A one-dimensional cluster ABC with contact forces

The real line holds one particle A of mass 1, one particle B of mass 5 and a fixed centre C. H = Σpᵢ²/2mᵢ + Σgᵢⱼδ(xᵢ − xⱼ) over three pairs (ħ = 1), where g(AB) = −2, g(AC) = 1 and g(BC) = −2. Is ABC stable, and where is the bottom E of its spectrum?

Decimal bounds, including those on the margin of stability, are rounded outwards (lower ones down, upper ones up). Percentages come from the printed bounds.

A pair of reduced mass μ has the cusp exp(−κ|x|), with κ = −μg: κ(AB) = 2 × 5/6 = 5/3, κ(AC) = −1 × 1 = −1 and κ(BC) = 2 × 5 = 10. So AB is bound at −½ × 5/3 × 2 = −5/3 and BC is bound at −½ × 10 × 2 = −10.

Share each particle's kinetic energy equally among its attractive pairs (one for A, two for B), which then have reduced masses μ(AB) = 10/11 and μ(BC) = 10. Dropping the AC repulsion leaves E ≥ −Σμg²/2 = −240/11 ≥ −21.8182.

Barta: E is at least the least Hψ/ψ of any positive ψ. The product ψ of the three cusps cancels every δ, and decays in each gap at the rate a = Σκ of the pairs spanning it. With vᵢ = −∂ᵢ ln ψ/mᵢ, the three orderings up to reflection have
ordering | a | v | Hψ/ψ = −Σ½mv² | probability
ABC | 2/3, 9 | −2/3, −5/3, 0 | −2/9 − 125/18 = −43/6 | 35/64
ACB | 2/3, 35/3 | −2/3, 0, 7/3 | −2/9 − 245/18 = −83/6 | 27/64
BAC | 35/3, 9 | −7/3, 8/3, 0 | −245/18 − 32/9 = −103/6 | 1/32
The least value, in BAC, proves E ≥ −103/6 ≥ −17.1667. The probabilities go as 1/Πa, and averaging gives E ≤ −247/24 ≤ −10.2916.

The v need not be a gradient. Squaring ∂ᵢ + mᵢvᵢ proves E ≥ −max Σ½mv² whenever the separation speeds of two neighbours, before and after their exchange, add up to at least −2g: 4 for AB, −2 for AC and 4 for BC. The centre C keeps v = 0. The optimum rounds to this, with v reversed and negated in mirror images.
ordering | v | Σ½mv²
ABC | −1.47, −1.96, 0 | 10.68445
ACB | −0.86, 0, 2.04 | 10.7738
BAC | −1.63, 2.86, 0 | 10.73205
In ACB, for instance, AC has 0.86 − 2.86 = −2 with CAB and CB has 2.04 + 1.96 = 4 with ABC. Hence E ≥ −10.7738.

For an upper bound, let the rate in a gap depend freely on the two groups that it separates: a = 0.98 for A–BC, 10.9 for B–AC and 10 for C–AB.
ordering | probability | v | Σ½mv² | contacts Σga
ABC | 0.4982 | −0.98, −1.804, 0 | 8.616 | −1.96 − 20 = −21.96
ACB | 0.4570 | −0.98, 0, 2.18 | 12.36 | 0.98 − 21.8 = −20.82
BAC | 0.0448 | −2.18, 0.9, 0 | 12.29 | −21.8 + 10 = −11.8
The unrounded entries give E ≤ −10.4917, and sums of 3, 8 and 24 such functions give −10.5332, −10.5849 and −10.5897 (0.56 s).

Against E ≤ −10.5897, relative gaps are 106% for shared kinetic energy, 62% for Barta and 1.3% for the unrounded v, whose bound is −10.7315 (7 ms). Dropping the AC repulsion lowers that to −11.939. Uncertified, the optimum's multipliers (and the trial state) give probability 0.484 (0.480) to ACB, 0.437 (0.471) to ABC and 0.079 (0.049) to BAC, while ⟨δ⟩ is 1.29 (1.09) for AB, 0.83 (0.90) for AC and 9.86 (9.96) for BC.

Thresholds are −10 for A + BC, −5/3 for C + AB and 0 for B + AC. So ABC is stable, by at least 0.5897 and at most 0.7315, against A + BC.